Particular solutions in a notched octagon

The vertices are A(0, 0), B(9, 0), C(10, 3), D(4, 4), E(9, 5), F(5, 8), G(1, 10) and H(0, 8), anticlockwise. Enclose the lowest eigenvalues of the continuum −∇² with hard walls.

Bounds are rounded outwards (lower ones down, upper ones up), and the relative error ε is rounded up.

In polar coordinates about a corner, with θ = 0 on the next side and continuous across the polygon, write [ν] = J_ν(0.705r) sin νθ. If ν is a multiple of 180°/angle, this vanishes on both adjacent sides. The sum u of the terms below solves −∇²u = 0.705²u exactly, and is fitted to be small on the walls. Every fit starts from an accurate finite-element estimate of the level.

corner | angle | terms | r, θ at (2.5, 6) | value there
A | 90° | 0.68[2] | 6.500, 67.4° | 0.0920
B | 108.43° | −0.45[1.660] + 1.8[3.320] | 8.846, 65.7° | −0.0345
C | 81.03° | 0.69[2.221] | 8.078, −12.3° | 0.0282
D | 339.23° | 1.37[0.531] − 0.46[1.061] + 0.35[1.592] + 0.64[2.122] − 0.49[2.653] − 0.64[3.184] | 2.500, 115.6° | 0.3828
E | 48.18° | 1.04[3.736] | 6.576, 28.1° | 0.3963
F | 169.70° | −0.61[1.061] − 0.42[2.121] + 0.9[3.182] | 3.202, 65.2° | −0.4777
G | 90° | 0.32[2] | 4.272, 47.1° | 0.1552
H | 153.43° | 0.19[1.173] + 1.35[2.346] + 0.28[3.519] | 3.202, 51.3° | 0.4589

side | u at its midpoint, corner by corner | proved bound on its size along the side
AB | 0.218 + 0.280 − 0.284 + 0.134 − 0.076 − 0.285 = −0.013 | 0.022
BC | −0.066 − 0.106 + 0.061 + 0.265 + 0.003 − 0.144 = 0.013 | 0.024
CD | −0.067 − 0.091 − 0.034 + 0.431 − 0.060 − 0.177 = 0.002 | 0.051
DE | −0.088 + 0.075 − 0.149 + 0.211 − 0.022 − 0.031 = −0.004 | 0.035
EF | −0.2125 + 0.6747 − 0.3257 + 0.0425 + 0.0034 − 0.1810 = 0.0014 | 0.027
FG | −0.128 − 0.005 + 0.176 + 0.201 + 0.087 − 0.310 = 0.021 | 0.027
GH | −0.022 + 0.127 + 0.107 − 0.368 + 0.128 + 0.057 = 0.029 | 0.030
HA | 0.160 − 0.031 − 0.139 + 0.079 − 0.129 + 0.051 = −0.009 | 0.029

On the disc of radius 2.5 about (2.5, 6), the angular mean of u is 1.001 J₀(0.705r), whose square integrates to 1.001²π×2.5²(J₀² + J₁²), with J₀ = 0.362 and J₁ = 0.581 at the rim. So ‖u‖ ≥ 3.03. Then ε = (wall maximum)√area/‖u‖ ≤ 0.051√68/3.03 ≤ 0.14, and Moler–Payne puts a level between 0.705²/(1 ± ε), in [0.435, 0.578]. It is λ₁, since finite elements prove λ₂ ≥ 0.734. Longer sums, with the wavenumber refitted, give:

terms | relative error ε | lower | upper | time
24 | 0.082 | 0.461 | 0.544 | 0.6 s
32 | 0.0039 | 0.5001 | 0.5041 | 0.8 s
40 | 0.0014 | 0.5013 | 0.5028 | 1.0 s
48 | 0.00055 | 0.50179 | 0.50235 | 1.1 s

With one corner left out and all 40 terms placed at the others, ε is useless without D (ν = 0.531), 0.036 without H (ν = 1.173), 0.024 without F (ν = 1.061), 0.0016 without B (ν = 1.660), 0.0012 without A (ν = 2), 0.0012 without C (ν = 2.221), 0.0011 without E (ν = 3.736) and 0.0011 without G (ν = 2).

Higher levels are enclosed in the same way, and numbered by finite-element bounds on their neighbours.

level | the one before ≤ | the next ≥ | ε, 48 terms | enclosure
2 | 0.503 | 1.03 | 0.00028 | 0.74143 to 0.74185
3 | 0.742 | 1.32 | 0.00039 | 1.05023 to 1.05106
4 | 1.06 | 1.42 | 0.00079 | 1.3521 to 1.3544